Ground-state bootstrap of a triangle of quartic oscillators with a tail

On the whole of ℝ⁴, with ħ = 1, H = ½(p_x² + p_y² + p_z² + p_w²) + V and
  V = (x² + y² + z² + w²) + (x⁴ + y⁴ + z⁴ + w⁴) + 0.5(x − z)² + 0.25[(x² − y²)² + (y² − z²)² + (z² − w²)²] + 0.25x.
Bound the ground energy E₀ on both sides.

Bounds, including derived ones, are rounded outwards (lower ones down, upper ones up). Widths and growth factors come from the printed numbers.

Expanded, V = 1.25x⁴ − 0.5x²y² + 1.5y⁴ − 0.5y²z² + 1.5z⁴ − 0.5z²w² + 1.25w⁴ + 1.5x² − xz + y² + 1.5z² + w² + 0.25x. The ground state is invariant under w → −w and y → −y. The partial derivatives of V are
  V_x = 5x³ − xy² + 3x − z + 0.25
  V_y = −x²y + 6y³ − yz² + 2y
  V_z = −y²z + 6z³ − zw² − x + 3z
  V_w = −z²w + 5w³ + 2w
Stationarity, ⟨[H, O]⟩ = 0, gives
  O = xp_x: ⟨p_x²⟩ = 5⟨x⁴⟩ − ⟨x²y²⟩ + 3⟨x²⟩ − ⟨xz⟩ + 0.25⟨x⟩
  O = yp_y: ⟨p_y²⟩ = −⟨x²y²⟩ + 6⟨y⁴⟩ − ⟨y²z²⟩ + 2⟨y²⟩
  O = zp_z: ⟨p_z²⟩ = −⟨y²z²⟩ + 6⟨z⁴⟩ − ⟨z²w²⟩ − ⟨xz⟩ + 3⟨z²⟩
  O = wp_w: ⟨p_w²⟩ = −⟨z²w²⟩ + 5⟨w⁴⟩ + 2⟨w²⟩
  O = p_x: 5⟨x³⟩ − ⟨xy²⟩ + 3⟨x⟩ − ⟨z⟩ + 0.25 = 0
  O = p_z: −⟨y²z⟩ + 6⟨z³⟩ − ⟨zw²⟩ − ⟨x⟩ + 3⟨z⟩ = 0
So E₀ = ⟨ε⟩, with ε = 3.75x⁴ − 1.5x²y² + 4.5y⁴ − 1.5y²z² + 4.5z⁴ − 1.5z²w² + 3.75w⁴ + 3x² − 2xz + 2y² + 3z² + 2w² + 0.375x.

Every state has ⟨O†O⟩ ≥ 0, and the ground state also has ⟨O†[H, O]⟩ ≥ 0, as O cannot lower its energy. For O = ∂_x + W, with a polynomial W, these are ⟨P⟩ ≥ 0 and ⟨N⟩ ≥ 0, where
  P = xV_x + W² − W_x, N = ½V_xx − 2WV_x + 0.5|∇W|², and likewise in the other variables.

From below:
  O = ∂_x + 0.1 + 2x − 0.3z − 0.1x²: P₁ = 5.01x⁴ − x²y² − 0.4x³ + 0.06x²z + 6.98x² − 2.2xz + 0.09z² + 0.85x − 0.06z − 1.99
  O = ∂_y + 1.8y: P₂ = −x²y² + 6y⁴ − y²z² + 5.24y² − 1.8
  O = ∂_z − 0.3x + 2z: P₃ = −y²z² + 6z⁴ − z²w² + 0.09x² − 2.2xz + 7z² − 2
  O = ∂_w + 1.8w: P₄ = −z²w² + 5w⁴ + 5.24w² − 1.8
  ε − 0.5P₁ − 0.5P₂ − 0.5P₃ − 0.5P₄ = 1.245x⁴ − 0.5x²y² + 1.5y⁴ − 0.5y²z² + 1.5z⁴ − 0.5z²w² + 1.25w⁴ + 0.2x³ − 0.03x²z − 0.535x² + 0.2xz − 0.62y² − 0.545z² − 0.62w² − 0.05x + 0.03z + 3.795
This equals 3.37 + vᵀGv, where the positive pivots of G's Gaussian elimination show that it is a sum of squares:
  v = (w², z², y², x², z, x, 1), G = [1.25, −0.25, 0, 0, 0, 0, −0.31; −0.25, 1.5, −0.25, 0, 0, 0, −0.33; 0, −0.25, 1.5, −0.25, 0, 0, −0.31; 0, 0, −0.25, 1.245, −0.015, 0.1, −0.32; 0, 0, 0, −0.015, 0.115, 0.1, 0.015; 0, 0, 0, 0.1, 0.1, 0.105, −0.025; −0.31, −0.33, −0.31, −0.32, 0.015, −0.025, 0.425], pivots ≈ 1.3, 1.5, 1.5, 1.2, 0.11, 0.0074, 0.020
Hence E₀ ≥ 3.37.

From above:
  O = ∂_x + 2.8x + 0.1z: N₅ = −28x⁴ − x³z + 5.6x²y² + 0.2xy²z − 9.3x² + 5xz − 0.5y² + 0.2z² − 1.4x − 0.05z + 5.425
  O = ∂_y + 2.9y: N₆ = 5.8x²y² − 34.8y⁴ + 5.8y²z² − 0.5x² − 2.6y² − 0.5z² + 5.205
  O = ∂_z + 0.1x + 2.9z: N₇ = 0.2xy²z − 1.2xz³ + 0.2xzw² + 5.8y²z² − 34.8z⁴ + 5.8z²w² + 0.2x² + 5.2xz − 0.5y² − 8.4z² − 0.5w² + 5.71
  O = ∂_w + 2.7w: N₈ = 5.4z²w² − 27w⁴ − 0.5z² − 3.3w² + 4.645
  −ε − 0.2N₅ − 0.2N₆ − 0.2N₇ − 0.2N₈ = 1.85x⁴ + 0.2x³z − 0.78x²y² − 0.08xy²z + 0.24xz³ − 0.04xzw² + 2.46y⁴ − 0.82y²z² + 2.46z⁴ − 0.74z²w² + 1.65w⁴ − 1.08x² − 0.04xz − 1.28y² − 1.16z² − 1.24w² − 0.095x + 0.01z − 4.197
This equals −5.27 + vᵀGv:
  v = (w², z², y², xz, x², z, x, 1), G = [1.65, −0.37, 0, −0.02, 0, 0, 0, −0.62; −0.37, 2.46, −0.41, 0.12, −0.08, 0, 0.06, −0.61; 0, −0.41, 2.46, −0.04, −0.39, 0, 0, −0.64; −0.02, 0.12, −0.04, 0.16, 0.1, −0.06, 0.008, −0.04; 0, −0.08, −0.39, 0.1, 1.85, −0.008, 0, −0.57; 0, 0, 0, −0.06, −0.008, 0.06, 0.02, 0.005; 0, 0.06, 0, 0.008, 0, 0.02, 0.06, −0.0475; −0.62, −0.61, −0.64, −0.04, −0.57, 0.005, −0.0475, 1.073], pivots ≈ 1.7, 2.4, 2.4, 0.15, 1.7, 0.036, 0.045, 0.032
Hence E₀ ≤ 5.27.

Give weight 1 to x, y, z and w and weight 2 to each momentum. Both conditions, for all O up to a total weight, and stationarity, for products of two such O, form a semidefinite program in the moments. Its least and greatest ⟨H⟩ bound E₀, and its duals are checked exactly. The width between the bounds is relative to the zero-point energy, E₀ − min V ≈ 4.06.

constraints | free moments | lower | upper | width | seconds
⟨V⟩ with position moments only | 29 | −0.0117 | none | — | 0.03
weight 2, without ⟨O†[H, O]⟩ ≥ 0 | 26 | 3.46 | none | — | 0.04
weight 2 (19 operators) | 40 | 3.46 | 5.11 | 0.41 | 0.06
weight 3 (55 operators) | 140 | 4.0404 | 4.091 | 0.012 | 1
weight 4 (140 operators) | 332 | 4.044022 | 4.04456 | 1.3×10⁻⁴ | 33

Trial states give E₀ ≤ 4.0536 (Hartree product) and E₀ ≤ 4.044039 (15 oscillator states a variable). The bootstrap's upper bound passes the first at weight 4.

With constraints left out at weight 3, each bound's distance from the opposite end of the best interval, [4.044022, 4.044039], grows by the factor in brackets:

restriction | lower | upper
momenta appear in no product | 4.032 (×3.3) | 5.06 (×22)
no O above weight 2 mixes variables | 4.009 (×9.6) | 4.100 (×1.2)
no O above weight 2 mixes three variables | 4.0404 (×1.0) | 4.091 (×1.0)
no O of weight 3 acts on x | 3.90 (×40) | 4.29 (×5.2)
no O of weight 3 acts on z | 3.88 (×45) | 4.33 (×6.1)

The same constraints bound other means. The further columns are uncertified.

mean of | certified at weight 3 | a loose optimum at weight 2, without ⟨O†[H, O]⟩ ≥ 0 | Hartree product state
x | [−0.0491, −0.0421] | −0.039 | −0.045
z | [−0.0120, −0.0035] | −0.0055 | −0.0077
x² | [0.2097, 0.2146] | 0.26 | 0.21
y² | [0.2143, 0.2223] | 0.28 | 0.22
z² | [0.2028, 0.2088] | 0.26 | 0.21
w² | [0.2211, 0.2278] | 0.28 | 0.23
x²y² | [0.0457, 0.0531] | 0.072 | 0.046
z²w² | [0.0456, 0.0533] | 0.072 | 0.046
y²w² | [0.0474, 0.0569] | 0.079 | 0.050

The covariance of x² and y² is in [−0.003, 0.009], which leaves its sign open. O = w + 0.01x²w + 0.01xzw has zero mean, ⟨O[H, O]⟩ ≤ 0.5024 and ⟨O²⟩ ≥ 0.2221, so E₁ − E₀ ≤ 2.263 (diagonalization gives 2.190). The harmonic approximation min V + ½Σω, with min V ≈ −0.012 and ω ≈ 1.41, 1.41, 1.44, 2.02, gives 3.128, which is provably too low.